Lowest level of a nonomino with free and repulsive walls

A · · ·
B · · ·
C D E F
G H I ·

In the union of these 9 unit squares, a particle has the energy ∫|∇ψ|² + ∮αψ², so that ∂ψ/∂n + αψ = 0 on the boundary. Here α = 3 along the right of AB, the right of F and the bottom of F; and α = 0 (free, or Neumann) on every other wall. Bound the lowest eigenvalue λ, in the continuum. Also bound s = ∫ψ² over the walls with α = 3, for the normalized ground state.

Bounds are rounded outwards (lower ones down, upper ones up). Gaps and the bounds on s come from the printed numbers.

A constant ψ gives λ ≤ (3×4)/9 = 4/3. Along a straight run of squares, the energy per unit probability is at least the lowest level of an interval with the same length and end coefficients.

direction | runs | length | α at the ends | level ≥
along x | A, B | 1 | 0, 3 | 1.421
along x | CDEF | 4 | 0, 3 | 0.131
along x | GHI | 3 | 0, 0 | 0
along y | ABCG | 4 | 0, 0 | 0
along y | DH, EI | 2 | 0, 0 | 0
along y | F | 1 | 0, 3 | 1.421

No square's two runs are cheaper than G's, so slicing gives only λ ≥ 0.

From above, try a piecewise bilinear ψ with these corner values:

 2  1  ·  ·  ·
 5  1  ·  ·  ·
11  9 14  9  3
17 17 15  8  0
20 19 16 15  ·

Summed over A to I, ∫|∇ψ|² = (60 + 352 + 304 + 184 + 220 + 322 + 40 + 52 + 228)/6 = 881/3 and ∫ψ² = (210 + 1696 + 6712 + 6886 + 4870 + 1060 + 12010 + 10126 + 6666)/36 = 12559/9. The integral of ψ² is 167/3 where α = 3. So λ ≤ 4146/12559 ≤ 0.3302.

Hersch's method gives each shared edge its own number p, and adds p∫ψ² over that edge to the energy on one side and −p∫ψ² on the other, which changes nothing in total. Each square then separates into intervals with these Robin coefficients at their ends (α at walls), and λ is at least the lowest square's level. The table gives each interval's two coefficients and its ground state, with rounded constants and coordinates measured within the square, and adds up the exact levels, each rounded down.

square | x ends: ground state | y ends: ground state | level ≥
A | (0, 3): cos(1.19x) | (−0.87, 0): cosh(1.09(1−y)) | 1.421 − 1.191 = 0.230
B | (0, 3): cos(1.19x) | (−1.06, 0.87): cosh(1.09(1−y) + 1.1) | 1.421 − 1.182 = 0.239
C | (0, −0.23): cosh(0.499x) | (−0.22, 1.06): sin(0.686(1−y) + 0.57) | −0.249 + 0.470 = 0.221
D | (0.23, 0.17): cos(0.621x − 0.35) | (−0.16, 0): cosh(0.411(1−y)) | 0.386 − 0.169 = 0.217
E | (−0.17, 1.21): sin(0.783(1−x) + 0.57) | (−0.35, 0): cosh(0.628(1−y)) | 0.612 − 0.395 = 0.217
F | (−1.21, 3): sinh(1.09(1−x) + 0.38) | (3, 0): cos(1.19(1−y)) | −1.184 + 1.421 = 0.237
G | (0, 0.02): cos(0.141x) | (0, 0.22): cos(0.453y) | 0.019 + 0.204 = 0.223
H | (−0.02, 0.09): cos(0.258x + 0.077) | (0, 0.16): cos(0.390y) | 0.066 + 0.151 = 0.217
I | (−0.09, 0): cosh(0.305(1−x)) | (0, 0.35): cos(0.559y) | −0.093 + 0.312 = 0.219

Hence λ ≥ 0.217, set by D, E and H. Subdividing tightens this. Each row below uses the optimal p on its grid for the lower bound, and Rayleigh–Ritz with piecewise biquadratic functions for the upper one. Graded parts grow as 1:3:5:… from both ends.

parts per side | numbers p | functions | lower | upper | gap/upper | time
1 | 10 | 53 | 0.221 | 0.274 | 19% | 10 ms
2 equal | 56 | 177 | 0.239 | 0.265 | 9.8% | 20 ms
4 graded | 256 | 641 | 0.2529 | 0.2600 | 2.7% | 40 ms
8 graded | 1088 | 2433 | 0.2572 | 0.2591 | 0.73% | 90 ms
16 graded | 4480 | 9473 | 0.25846 | 0.25896 | 0.19% | 0.4 s

If α = 3 is changed to β, the old ground state shows that the new level is at most 0.25896 + (β − 3)s.

β | lower | upper | hence
1.5 | 0.21353 | 0.21399 | s ≤ 0.0303
2.7 | 0.25188 | 0.25267 | s ≤ 0.0236
3.3 | 0.26361 | 0.26454 | s ≥ 0.0155
4.5 | 0.2803 | 0.2816 | s ≥ 0.0142

The best biquadratic trial state has s = 0.0197, with 54.7% along the right of AB, 36.8% along the bottom of F and 8.5% along the right of F.